Positive operators on two qubits: is AB + BA ≥ 0?

X, Y, Z are Pauli matrices, and a string is a product of them. Show that A and B are nonnegative, and decide whether AB + BA ≥ 0, as it would be for numbers.
  (a) A = 3 + 2Z₂ − 2Y₁Y₂; B = 5 + X₁ + 3Z₁
  (b) A = 5 + 4Z₂ + 3Y₁Y₂; B = 3 − 2X₁ − Z₁
  (c) A = 6 − 4Z₂ − 4Y₁Y₂; B = 4 − 2X₁ + 3Z₁
  (d) A = 6 − Z₂ + 4Y₁Y₂; B = 4 − X₁ + 3Z₁

Bounds are rounded outwards (lower ones down, upper ones up).

(a) A sum Σ aP of mutually anticommuting strings squares to Σ a², so it is at least −√(Σ a²). Splitting the terms into such groups,
  2Z₂ − 2Y₁Y₂ ≥ −√(4 + 4) = −2√2
and A ≥ 3 − 2√2 ≥ 0.17. Likewise
  X₁ + 3Z₁ ≥ −√(1 + 9) = −√10
and B ≥ 5 − √10 ≥ 1.83. If A and B commuted, that would settle it. But AB − BA = 4iZ₁Y₂ − 12iX₁Y₂.

Anticommuting pairs drop out of the symmetric product: AB + BA = 30 + 4X₁Z₂ + 12Z₁Z₂ + 20Z₂ − 20Y₁Y₂ + 6X₁ + 18Z₁. The question is whether M = AB + BA = 30 + 2H is nonnegative, where H = 2X₁Z₂ + 6Z₁Z₂ + 10Z₂ − 10Y₁Y₂ + 3X₁ + 9Z₁.

Take the state (unnormalized, with Z = 1 on ↑):
  |↑↑⟩ − 6|↑↓⟩ − 6|↓↑⟩ − |↓↓⟩ on sites 1 and 2, with ⟨X₁⟩ = ⟨Z₁⟩ = ⟨Z₂⟩ = 0, ⟨X₁Z₂⟩ = −12/37, ⟨Y₁Y₂⟩ = 1, ⟨Z₁Z₂⟩ = −35/37
This gives ⟨H⟩ = 2·(−12/37) + 6·(−35/37) − 10 = −604/37 ≤ −16.3243. Then ⟨M⟩ = 30 + 2·(−604/37) = −98/37 ≤ −2.6486, so the inequality is false. M's least eigenvalue (uncertified) is about −2.675.

(b) Grouping the terms,
  4Z₂ + 3Y₁Y₂ ≥ −√(16 + 9) = −5
and A ≥ 0. Likewise
  −2X₁ − Z₁ ≥ −√(4 + 1) = −√5
and B ≥ 3 − √5 ≥ 0.76. But AB − BA = 12iZ₁Y₂ − 6iX₁Y₂.

Now AB + BA = 30 − 16X₁Z₂ − 8Z₁Z₂ + 24Z₂ + 18Y₁Y₂ − 20X₁ − 10Z₁. The question is whether M = AB + BA = 30 + 2H is nonnegative, where H = −8X₁Z₂ − 4Z₁Z₂ + 12Z₂ + 9Y₁Y₂ − 10X₁ − 5Z₁.

Take the state:
  3|↑↑⟩ − 2|↑↓⟩ + 2|↓↑⟩ + 3|↓↓⟩ on sites 1 and 2, with ⟨X₁⟩ = ⟨Z₁⟩ = ⟨Z₂⟩ = 0, ⟨X₁Z₂⟩ = 12/13, ⟨Y₁Y₂⟩ = −1, ⟨Z₁Z₂⟩ = 5/13
This gives ⟨H⟩ = −8·(12/13) − 4·(5/13) + 9·(−1) = −233/13 ≤ −17.9230. Then ⟨M⟩ = 30 + 2·(−233/13) = −76/13 ≤ −5.8461, so the inequality is false. M's least eigenvalue is about −5.963.

(c) Grouping the terms,
  −4Z₂ − 4Y₁Y₂ ≥ −√(16 + 16) = −4√2
and A ≥ 6 − 4√2 ≥ 0.34. Likewise
  −2X₁ + 3Z₁ ≥ −√(4 + 9) = −√13
and B ≥ 4 − √13 ≥ 0.39. But AB − BA = −16iZ₁Y₂ − 24iX₁Y₂.

Now AB + BA = 48 + 16X₁Z₂ − 24Z₁Z₂ − 32Z₂ − 32Y₁Y₂ − 24X₁ + 36Z₁. The question is whether M = AB + BA = 48 + 4H is nonnegative, where H = 4X₁Z₂ − 6Z₁Z₂ − 8Z₂ − 8Y₁Y₂ − 6X₁ + 9Z₁.

Take the state:
  2|↑↑⟩ − |↑↓⟩ − |↓↑⟩ − 3|↓↓⟩ on sites 1 and 2, with ⟨X₁⟩ = 2/15, ⟨Z₁⟩ = ⟨Z₂⟩ = −1/3, ⟨X₁Z₂⟩ = −2/3, ⟨Y₁Y₂⟩ = 14/15, ⟨Z₁Z₂⟩ = 11/15
This gives ⟨H⟩ = 4·(−2/3) − 6·(11/15) − 8·(−1/3) − 8·(14/15) − 6·(2/15) + 9·(−1/3) = −47/3 ≤ −15.6666. Then ⟨M⟩ = 48 + 4·(−47/3) = −44/3 ≤ −14.6666, so the inequality is false. M's least eigenvalue is about −14.770.

(d) Grouping the terms,
  −Z₂ + 4Y₁Y₂ ≥ −√(1 + 16) = −√17
and A ≥ 6 − √17 ≥ 1.87. Likewise
  −X₁ + 3Z₁ ≥ −√(1 + 9) = −√10
and B ≥ 4 − √10 ≥ 0.83. But AB − BA = 8iZ₁Y₂ + 24iX₁Y₂.

Now AB + BA = 48 + 2X₁Z₂ − 6Z₁Z₂ − 8Z₂ + 32Y₁Y₂ − 12X₁ + 36Z₁. The question is whether M = AB + BA = 48 + 2H is nonnegative, where H = X₁Z₂ − 3Z₁Z₂ − 4Z₂ + 16Y₁Y₂ − 6X₁ + 18Z₁.

Take the state:
  3|↑↑⟩ + |↑↓⟩ + 7|↓↓⟩ on sites 1 and 2, with ⟨X₁⟩ = 14/59, ⟨Z₁⟩ = −39/59, ⟨Z₂⟩ = −41/59, ⟨X₁Z₂⟩ = −14/59, ⟨Y₁Y₂⟩ = −42/59, ⟨Z₁Z₂⟩ = 57/59
This gives ⟨H⟩ = −14/59 − 3·(57/59) − 4·(−41/59) + 16·(−42/59) − 6·(14/59) + 18·(−39/59) = −1479/59 ≤ −25.0677. Then ⟨M⟩ = 48 + 2·(−1479/59) = −126/59 ≤ −2.1355, so the inequality is false. M's least eigenvalue is about −2.152.